Onsager's bound for 12 ions in an anisotropic harmonic trap

12 classical point ions move in three dimensions, each of charge q = 1. A pair at distance r has the energy qq′/r, and the trap gives each particle (x² + 2y² + 4z²)/2. Enclose the lowest energy E₀.

Bounds are rounded outwards (lower ones down, upper ones up), and the balanced spring constants down. Gaps come from the printed bounds.

Onsager's idea is to smear each charge over a ball of radius a. By Newton's theorem that can only lower the repulsions, and it adds the self-energy 3q²/(5a). The result is a charged fluid, whose energy is convex in its density, so it can't lie below the fluid's equilibrium.

The fluid. A uniform ellipsoid with charge Q = 12 cancels the trap if its semi-axes have the product 3Q/7 = 36/7 and its depolarizing factors are 1/7, 2/7 and 4/7. The semi-axes X, Y, Z = 3.0201, 1.7881, 0.9524 balance spring constants of 0.9999, 1.9998, 3.9997, just below the true ones, which keeps the bound valid. Its energy is 0.9Q² R_F(X², Y², Z²) = 129.6 × 0.531741 ≈ 68.914, with Carlson's elliptic integral.

Smearing also raises a particle's trap energy by (7/10)qa². The two costs are least at a³ = (3/7)q, when the ball has the fluid's density, and then total 0.9q²/a. So a = 0.7539, and with the unrounded a each particle costs 1.19372. Subtracting 14.325 gives E₀ ≥ 54.589.

The best of 300 numerical descents gives 54.589 ≤ E₀ ≤ 54.992. Smearing adds 1.364 to each of its second moments Σqx², which the table compares with the fluid's.
axis | fluid's edge | farthest particle | fluid's moment | crystal's | smeared crystal's
x | 3.02 | 2.24 | 21.89 | 19.87 | 21.23
y | 1.79 | 1.15 | 7.674 | 6.259 | 7.623
z | 0.95 | 0.53 | 2.177 | 1.068 | 2.432

Overlapping balls account for 9.8% of the gap (uncertified, from unrounded values): 27 pairs within 1.51, the closest at 1.12. The rest is the smeared crystal's energy above the fluid's. Relative to the correlation energy, 13.92, by which the crystal undercuts the 68.914 of the fluid, the gap is 2.9%. Other shapes, each at its best size, do no better:
smearing | lower bound | gap
hollow spheres | 53.87 | 8.1%
Gaussian clouds | 54.103 | 6.4%

By the virial theorem the trap holds a third of E₀, so in any ground state its energy is between 18.196 and 18.331.